A few dressed operators in place of all of T1 and T2: 7 electrons in 6 orbitals of nitrogen difluoride with its F1–N–F3 angle at 85°

Nitrogen difluoride (F₂N, SMILES F[N]F, with its heavy atoms numbered from the left), with its F1–N–F3 angle set to 85°. Bond lengths in Å: F1–N, N–F3 1.33. We keep 7 electrons in 6 localized ROHF/6-31G* orbitals of the doublet, and freeze the other 18. Filled in the mean field: 1 = σ(F1–N), 2 = σ(N–F3), 3 = sp(N). Half filled: 4 = p(N). Empty: 5 = σ*(F1–N), 6 = σ*(N–F3).

H = Σ h_pq E_pq + ½ Σ (pq|rs)(E_pq E_rs − δ_qr E_ps), where E_pq = a_p†a_q + b_p†b_q, and a and b annihilate up and down electrons. Our bounds are for this finite model, defined by these rounded integrals, with h_pq = h_qp, (pq|rs) = (qp|rs) = (rs|pq) and all others zero. Repulsion integrals under 15 were replaced by their mean field. All energies are in millihartree.
h11 = −4375, h22 = −4375, h33 = −4083, h44 = −3838, h55 = −3496, h66 = −3496, h12 = −191, h13 = −232, h15 = 424, h16 = −81, h23 = −232, h25 = 81, h26 = −424, h35 = 86, h36 = −86, h56 = 12
(11|11) = 894, (11|22) = 445, (11|33) = 472, (11|44) = 530, (11|55) = 747, (11|66) = 479, (22|22) = 894, (22|33) = 472, (22|44) = 530, (22|55) = 479, (22|66) = 747, (33|33) = 784, (33|44) = 657, (33|55) = 570, (33|66) = 570, (44|44) = 690, (44|55) = 589, (44|66) = 589, (55|55) = 725, (55|66) = 537, (66|66) = 725
(13|13) = 21, (14|14) = 18, (15|15) = 212, (16|16) = 15, (23|23) = 21, (24|24) = 18, (25|25) = 15, (26|26) = 212, (34|34) = 113, (35|35) = 66, (36|36) = 66, (45|45) = 34, (46|46) = 34, (56|56) = 30
(11|12) = 17, (11|13) = 28, (11|15) = 100, (11|25) = −33, (11|26) = 84, (11|35) = −82, (11|56) = −30, (22|12) = 17, (22|15) = −84, (22|16) = 33, (22|23) = 28, (22|26) = −100, (22|36) = 82, (22|56) = −30, (33|15) = −140, (33|26) = 140, (33|35) = 43, (33|36) = −43, (33|56) = 38, (44|13) = 18, (44|15) = −119, (44|23) = 18, (44|26) = 119, (55|13) = 20, (55|25) = −21, (55|26) = 112, (55|35) = −45, (66|15) = −112, (66|16) = 21, (66|23) = 20, (66|36) = 45
(13|15) = −24, (13|35) = −32, (13|36) = −15, (14|34) = 19, (14|45) = −21, (15|26) = −49, (16|56) = −18, (23|26) = 24, (23|35) = 15, (23|36) = 32, (24|34) = 19, (24|46) = 21, (25|56) = 18, (34|45) = −25, (34|46) = 25, (35|36) = 27

Can we bound the energy E of the lowest doublet to within 0.7 with a few well-chosen sums of cubic operators? The variational 2-RDM (two-electron reduced density matrix) lower bound, or bootstrap, is a semidefinite program. Its unknowns are the one- and two-body moments (expectation values), and it minimizes ⟨H⟩ under conditions that the true state meets. The moments that it finds, the minimizer, need not be those of any state. They can be taken real, and averaged over spin rotations and the changes of orbitals' signs that leave H unchanged. For an open shell, averaging over rotations makes the program smaller but the bound weaker. We start with the sum rules ⟨N⟩ = 7, ⟨E_pq N⟩ = 7⟨E_pq⟩ and ⟨S²⟩ = ¾, and with ⟨O†O⟩ ≥ 0 for every O that removes two electrons (the P condition), adds two (Q) or moves one (G). The three-index conditions T1 and T2 are large, so we impose them only on a few chosen operators, such as eigenvectors of their matrices at the current minimizer. Each can give a separate inequality, or a row of a small matrix, which covers their combinations too. At each step we try further conditions, shortlist them by their results, and from that list keep the cheapest that meets the target, or else the cheapest that gains at least nine tenths as much as the best.

For orbital 1, say, α1 = a1†a1, β1 = b1†b1, α1′ = 1 − α1, n1 = E11, m1 = 2 − n1, q1 = n1 − 1, S1 is its spin, and z1, s1 and d1 project on zero, single and double occupation. A configuration lists the number of electrons in each orbital. The upper bound comes from a trial state, here the lowest doublet eigenvector, at −18231.45. Its main configurations, with their weights rounded down, are 222100 96.9%, 022120 1.0%, 202102 1.0%, 220120 0.15%, 220102 0.15%, 112111 0.10%. Numbers are computed in floating point unless they are called proved. Proved bounds are rounded outwards. Unproved energies and gains can be off by 1 in their last digit, as we round them so that they add up. Working uses the printed numbers, an expectation value given without working uses the unrounded moments, and a 0 may be a small number rounded.

Step 1. P, Q and G give −18241.67, which leaves a gap of 10.22. We show a few of the moments, rounded, in units of 10⁻⁴. We mostly pick ones that differ a lot from the trial state's, or that a test below depends on.
moment | meaning | trial state | minimizer
q4 | excess electrons in p(N) | 0 | 92
s4 | p(N) singly occupied | 10000 | 9896
m2n6 | holes in σ(N–F3) times electrons in σ*(N–F3) | 443 | 533
m3n6 | holes in sp(N) times electrons in σ*(N–F3) | 99 | 271
n5n6 | electrons in σ*(F1–N) times electrons in σ*(N–F3) | 28 | 245
E51² | a pair from σ(F1–N) to σ*(F1–N) | −2014 | −2130
E62² | a pair from σ(N–F3) to σ*(N–F3) | −2014 | −2130
Against the trial state, the minimizer changes the terms of H that move no electrons by +11.9. Among the others, it saves most on moving a pair from σ(F1–N) to σ*(F1–N) (−2.5), then a pair from σ(N–F3) to σ*(N–F3) (−2.5), then a pair from sp(N) to σ*(F1–N) (−2.4).

Erdahl's T1 condition is ⟨O†O + OO†⟩ ≥ 0 for any sum O of products of three annihilators. The three-body terms cancel. T2 is like T1, but for products of a creator followed by two annihilators.
We count one eigenvector for each spin multiplet, and mark the quartets with a star. T1's lowest eigenvalues are −88, −68, −62, −41, −40, −37, −33, −32. T2's lowest eigenvalues are −108, −92, −86, −81, −78, −74, −72, −71. The lowest eigenvector of T2 begins 0.39 a5†b5a4 + 0.39 a6†b6a4 + 0.29 a5†b6a4 + 0.29 a6†b5a4 − 0.23 a1†a4b1 − 0.23 a2†a4b2. These terms carry 58% of its weight, and on their own give ⟨O†O + OO†⟩ = 0.

To find the numbered tests, we scan thousands of simple three-index inequalities at the minimizer, and pick a few that it breaks, favouring short ones with a large estimated gain.

(1) This tests the amplitude for moving a pair from σ(N–F3) to sp(N) with the T1 operators u = a2b2a6, v = a2a3b6 and w = a3b3a6, writing (u,v) for ⟨u†v + vu†⟩.
(u,u) = ⟨α2β2α6 + α2′β2′α6′⟩ = ⟨α6 + α2′β2′ − α2′α6 − β2′α6⟩ = 163 + 118 − 135 − 132 = 14
(v,v) = ⟨α2α3β6 + α2′α3′β6′⟩ = ⟨β6 + α2′α3′ − α2′β6 − α3′β6⟩ = 163 + 32 − 132 − 68 = −5, which is already impossible
(w,w) = ⟨α3β3α6 + α3′β3′α6′⟩ = ⟨α6 + α3′β3′ − α3′α6 − β3′α6⟩ = 163 + 93 − 68 − 68 = 120
(u,v) = ⟨−a3†b6†b2a6⟩ = 4
(u,w) = ⟨a3†b3†b2a2⟩ = 64
(v,w) = ⟨a6†b3†b6a2⟩ = −4
For O = 2u − v − w, (O,O) = 4(14) + (−5) + 120 − 4(4) − 4(64) + 2(−4) = −109, which is impossible. The trial state gives 72.

T2′ extends T2 by letting each of its two squares add its own single annihilators, on any of the same orbitals, to O. Three sets in braces give the orbitals for each of O's three factors.
A condition's cost is its number of Lagrange multipliers: one for an equation or inequality, and r(r + 1)/2 for each spin block with r rows, which makes 2034 for P, Q and G. Its gain is the rise in the bound when we add it and solve again.
To search for good orbitals for a type of condition, we estimate the gains of many choices, solve with up to three of the most promising, and list the best. Other candidates may just take the orbitals of a numbered test. In all we solve with 13 conditions, and list 11.
condition | cost | gain
lowest T1 eigenvector | 1 | 1.62
lowest T2 eigenvector | 1 | 0.83
6 lowest T1 eigenvectors as separate inequalities | 6 | 2.89
6 lowest T2 eigenvectors as separate inequalities | 6 | 2.44
(1) with any coefficients | 6 | 0.35
6 lowest T1 eigenvectors as one matrix | 21 | 2.98
6 lowest T2 eigenvectors as one matrix | 21 | 2.72
T2 on {5}†{4}{1,3,5} | 27 | 0.35
12 lowest T1 eigenvectors as one matrix | 78 | 3.80
12 lowest T2 eigenvectors as one matrix | 78 | 3.50
T2′ on the commutators [H, a_p] | 171 | 0.00
We keep the 12 lowest T1 eigenvectors as one matrix, and the gap falls to 6.42.

Step 2.
moment | meaning | trial state | minimizer
d6 | σ*(N–F3) doubly occupied | 124 | 147
s4 | p(N) singly occupied | 10000 | 9968
n5n6 | electrons in σ*(F1–N) times electrons in σ*(N–F3) | 28 | 91
E62 | an electron from σ(N–F3) to σ*(N–F3) | 117 | 124
E42E64 | electrons from σ(N–F3) to p(N) and from p(N) to σ*(N–F3) | −431 | −810

T1's lowest eigenvalues are −28, −26, −26, −20, −18, −16, −13, −11. T2's lowest eigenvalues are −56, −55, −42, −41, −39, −37, −35, −34.

(2) This tests the amplitude for moving an electron from σ(N–F3) to σ*(N–F3) with the T2 operators u = b6†a2a6, v = b5†a2a6 and w = b4†a4a6.
(u,u) = ⟨α2α6β6′ + α2′α6′β6⟩ = ⟨α6 − α2′α6 + α2′β6 − α6β6⟩ = 156 − 126 + 123 − 147 = 6
(v,v) = ⟨α2β5′α6 + α2′β5α6′⟩ = ⟨α6 + α2′β5 − α2′α6 − β5α6⟩ = 156 + 16 − 126 − 24 = 22
(w,w) = ⟨α4β4′α6 + α4′β4α6′⟩ = ⟨β4 − α4β4 + α4α6 − β4α6⟩ = 5009 − 24 + 87 − 81 = 4991
(u,v) = ⟨b6†b5α2′ − b6†b5α6⟩ = 2 − 15 = −13
(u,w) = ⟨−a4†b6†b4a2⟩ = 250
(v,w) = ⟨−a4†b5†b4a2⟩ = −45
For O = 19u + 6v − w, (O,O) = 361(6) + 36(22) + 4991 + 228(−13) − 38(250) − 12(−45) = −3975, which is impossible. The trial state gives 4397. Mixing in 3975/8372 ≈ 47% of the trial state would repair it, so alone it can close at most that much of the gap.

Eigenvectors halfway to the trial state are taken at the mean of its moments and the minimizer's.
We solve with 11 conditions, and list 10.
condition | cost | gain
lowest T2 eigenvector | 1 | 0.36
(2) alone | 1 | 0.09
6 lowest T1 eigenvectors as separate inequalities | 6 | 0.61
6 lowest T2 eigenvectors as separate inequalities | 6 | 1.05
6 lowest T1 eigenvectors as one matrix | 21 | 0.64
6 lowest T1 eigenvectors halfway to the trial state as one matrix | 21 | 0.71
6 lowest T2 eigenvectors as one matrix | 21 | 1.06
6 lowest T2 eigenvectors halfway to the trial state as one matrix | 21 | 1.19
T1 on {5,6}{1,2,6}{1,2,6} | 130 | 0.22
6 lowest T1 eigenvectors in one matrix with those kept | 171 | 1.06
We keep the 6 lowest T2 eigenvectors halfway to the trial state as one matrix, and the gap falls to 5.23.

Step 3.
moment | meaning | trial state | minimizer
z3 | sp(N) empty | 40 | 55
m1n6 | holes in σ(F1–N) times electrons in σ*(N–F3) | 22 | 88
n5n6 | electrons in σ*(F1–N) times electrons in σ*(N–F3) | 28 | 144
S3·S4 | spin correlation of sp(N) and p(N) | −10 | −27
E51E62 | electrons from σ(F1–N) to σ*(F1–N) and from σ(N–F3) to σ*(N–F3) | 642 | 812

T1's lowest eigenvalues are −29, −25, −15, −14, −11, −11, −10, −9.1. T2's lowest eigenvalues are −51, −39, −39, −33, −32, −30, −29, −29. The lowest eigenvector of T2 begins 0.47 a6†b6a4 + 0.47 a5†b5a4 − 0.29 a5†b6a4 − 0.29 a6†b5a4 − 0.24 a6†a6b4 − 0.24 a5†a5b4. These terms carry 73% of its weight, and on their own give ⟨O†O + OO†⟩ = 31, so the small terms are what makes it negative.

(3) This tests a diagonal element of T2 on sp(N) and p(N), with u = b3†a3a4.
(u,u) = ⟨α3β3′α4 + α3′β3α4′⟩ = ⟨α3′ − α3′β3′ − α3′α4 + β3′α4⟩ = 64 − 55 − 52 + 34 = −9, which is impossible. The trial state gives 6.4. So alone it can close at most 9/15.4 ≈ 58% of the gap.

We solve with 12 conditions, and list 10.
condition | cost | gain
(3) alone | 1 | 0.05
6 lowest T1 eigenvectors as separate inequalities | 6 | 0.41
6 lowest T2 eigenvectors as separate inequalities | 6 | 0.46
12 lowest T2 eigenvectors as separate inequalities | 12 | 0.78
6 lowest T1 eigenvectors as one matrix | 21 | 0.43
6 lowest T2 eigenvectors as one matrix | 21 | 0.49
T2 on {2,3}†{4}{2,3} | 46 | 0.07
12 lowest T1 eigenvectors as one matrix | 78 | 0.78
6 lowest T2 eigenvectors in one matrix with those kept | 78 | 0.61
6 lowest T1 eigenvectors in one matrix with those kept | 171 | 0.74
We keep the 12 lowest T2 eigenvectors as separate inequalities, and the gap falls to 4.45.

Step 4. The unit is now 10⁻⁵.
moment | meaning | trial state | minimizer
q4 | excess electrons in p(N) | 0 | 378
s4 | p(N) singly occupied | 100000 | 99582
m2n6 | holes in σ(N–F3) times electrons in σ*(N–F3) | 4426 | 4896
E62² | a pair from σ(N–F3) to σ*(N–F3) | −20137 | −20698
E63² | a pair from sp(N) to σ*(N–F3) | −7816 | −8623
Against the trial state, the minimizer changes the terms of H that move no electrons by +5.3. Among the others, it saves most on moving a pair from σ(N–F3) to σ*(N–F3) (−1.2), then a pair from σ(F1–N) to σ*(F1–N) (−1.2), then an electron from σ(N–F3) to σ*(N–F3) (−1.1).

T1's lowest eigenvalues are −210, −178, −126, −119, −108, −94, −85, −82. T2's lowest eigenvalues are −279, −277, −253, −224, −211, −200, −196, −177.

(4) This tests the amplitude for moving a pair from sp(N) to σ*(N–F3) with the T1 operators u = a2a6b6, v = a2b3a6 and w = a2a3b3.
(u,u) = ⟨α2α6β6 + α2′α6′β6′⟩ = ⟨α2′ − α2′α6 − α2′β6 + α6β6⟩ = 165
(v,v) = ⟨α2β3α6 + α2′β3′α6′⟩ = ⟨α6 + α2′β3′ − α2′α6 − β3′α6⟩ = 19
(w,w) = ⟨α2α3β3 + α2′α3′β3′⟩ = ⟨1 − α2′ − α3′ − β3′ + α2′α3′ + α2′β3′ + α3′β3′⟩ = 97919
(u,v) = ⟨b6†b3α2′ − b6†b3α6⟩ = 42
(u,w) = ⟨a6†b6†b3a3⟩ = −4311
(v,w) = ⟨−a6†a3 + a6†a3α2′ + a6†a3β3′⟩ = −362
For O = 20u − 10v + w, (O,O) = 400(165) + 100(19) + 97919 − 400(42) + 40(−4311) − 20(−362) = −16181, which is impossible. The trial state gives 30129. So alone it can close at most 16181/46310 ≈ 35% of the gap.

condition | cost | gain
lowest T2 eigenvector | 1 | 0.13
(4) alone | 1 | 0.01
6 lowest T1 eigenvectors as separate inequalities | 6 | 0.37
6 lowest T2 eigenvectors as separate inequalities | 6 | 0.40
12 lowest T1 eigenvectors as separate inequalities | 12 | 0.48
6 lowest T1 eigenvectors as one matrix | 21 | 0.54
6 lowest T2 eigenvectors as one matrix | 21 | 0.48
T1 on {5}{1,3}{2,3} | 34 | 0.01
6 lowest T1 eigenvectors in one matrix with those kept | 171 | 0.69
6 lowest T2 eigenvectors in one matrix with those kept | 277 | 0.95
We keep the 6 lowest T2 eigenvectors in one matrix with those kept, and the gap falls to 3.50.

Step 5. The unit is now 10⁻⁴.
moment | meaning | trial state | minimizer
m3 | holes in sp(N) | 107 | 140
q4 | excess electrons in p(N) | 0 | 23
s4 | p(N) singly occupied | 10000 | 9974
E62 | an electron from σ(N–F3) to σ*(N–F3) | 117 | 126
E61E52 | electrons from σ(F1–N) to σ*(N–F3) and from σ(N–F3) to σ*(F1–N) | −321 | −491

T1's lowest eigenvalues are −9.3, −9.2, −8.3, −7.9, −7.1, −7.0, −5.0, −4.8. T2's lowest eigenvalues are −18, −17, −15, −14, −14, −13, −13, −12. The lowest eigenvector of T2 begins 0.54 a1†a4b1 − 0.51 a2†a4b2 + 0.28 b1†b4b1 − 0.26 a1†b4a1 − 0.26 b2†b4b2. These terms carry 77% of its weight, and on their own give ⟨O†O + OO†⟩ = 582.

We solve with 10 conditions, and list 9.
condition | cost | gain
6 lowest T1 eigenvectors as separate inequalities | 6 | 0.44
6 lowest T2 eigenvectors as separate inequalities | 6 | 0.56
6 lowest T1 eigenvectors as one matrix | 21 | 0.51
6 lowest T2 eigenvectors as one matrix | 21 | 0.59
6 lowest T2 eigenvectors halfway to the trial state as one matrix | 21 | 0.88
10 lowest T1 eigenvectors as one matrix | 55 | 0.70
T1 on {5,6}{5,6}{1,2,5} | 58 | 0.05
6 lowest T1 eigenvectors in one matrix with those kept | 171 | 0.59
6 lowest T2 eigenvectors in one matrix with those kept | 436 | 0.86
We keep the 6 lowest T2 eigenvectors halfway to the trial state as one matrix, and the gap falls to 2.62.

Step 6.
moment | meaning | trial state | minimizer
q4 | excess electrons in p(N) | 0 | 14
s4 | p(N) singly occupied | 10000 | 9983
n5n6 | electrons in σ*(F1–N) times electrons in σ*(N–F3) | 28 | 105
E32q4 | an electron from σ(N–F3) to sp(N), times excess electrons in p(N) | 0 | 16
E51E62 | electrons from σ(F1–N) to σ*(F1–N) and from σ(N–F3) to σ*(N–F3) | 642 | 759

T1's lowest eigenvalues are −9.8, −9.5, −8.6, −7.7, −6.0, −5.7, −3.3, −1.8. T2's lowest eigenvalues are −16, −13, −13, −12, −12, −11, −11, −9.9. The lowest eigenvector of T2 begins 0.32 a3†b6a2 − 0.31 a3†b5a1 − 0.25 a1†b6a2 + 0.25 a2†b5a1 + 0.21 b3†b6b2. These terms carry 37% of its weight, and on their own give ⟨O†O + OO†⟩ = 8.

(5) This tests the amplitude for moving an electron from σ(N–F3) to sp(N) with the T2 operators u = b2†a4b4 and v = b3†a4b4.
(u,u) = ⟨β2′α4β4 + β2α4′β4′⟩ = ⟨1 − β2′ − α4 − β4 + β2′α4 + β2′β4 + α4β4⟩ = 10000 − 120 − 5007 − 5007 + 56 + 61 + 15 = −2, which is already impossible
(v,v) = ⟨β3′α4β4 + β3α4′β4′⟩ = ⟨1 − β3′ − α4 − β4 + β3′α4 + β3′β4 + α4β4⟩ = 10000 − 66 − 5007 − 5007 + 28 + 39 + 15 = 2
(u,v) = ⟨b3†b2 − b3†b2α4 − b3†b2β4⟩ = 21 − 16 − 13 = −8
For O = u + v, (O,O) = −2 + 2 + 2(−8) = −16, which is impossible. The trial state gives 0.

We solve with 11 conditions, and list 10.
condition | cost | gain
(5) alone | 1 | 0.00
6 lowest T1 eigenvectors as separate inequalities | 6 | 0.18
6 lowest T2 eigenvectors as separate inequalities | 6 | 0.26
6 lowest T1 eigenvectors as one matrix | 21 | 0.20
6 lowest T1 eigenvectors halfway to the trial state as one matrix | 21 | 0.19
6 lowest T2 eigenvectors as one matrix | 21 | 0.27
12 lowest T2 eigenvectors as one matrix | 78 | 0.36
T1 on {3}{5,6}{1,2,3,5} | 106 | 0.01
6 lowest T1 eigenvectors in one matrix with those kept | 171 | 0.24
6 lowest T2 eigenvectors in one matrix with those kept | 631 | 0.77
We keep the 6 lowest T2 eigenvectors in one matrix with those kept, and the gap falls to 1.85.

We stop here, at our limit of six steps.

These six additions cost 1040, and fall short of the target. Leaving out each addition in turn would lose 0.10, 0.00, 0.00, 0.00, 0.00 and 0.77. For comparison, P, Q and G would leave 4.29 with all of T1 at a cost of 2695, or 0.15 with all of T2′ at a cost of 30201.

For the member of the multiplet with Sz = S, which S₊ annihilates, instead of the average over rotations, P, Q and G alone would cost 5772 and leave an energy gap of 3.61.

For the conditions that we kept, the Lagrange multipliers write H as a constant plus terms with nonnegative expectation values (a sum-of-squares certificate, too long to print). Rounding them and the trial state, checking in exact arithmetic and rounding the result outwards proves −18233.30 ≤ E ≤ −18231.44.
Evaluating the certificate in the trial state shows where the remaining gap is, rounded so as to add up: 0.05 in P, 0.35 in Q, 0.29 in G, 0.09 in step 1's addition and 1.07 in step 6's addition. The other conditions have under 0.01 each.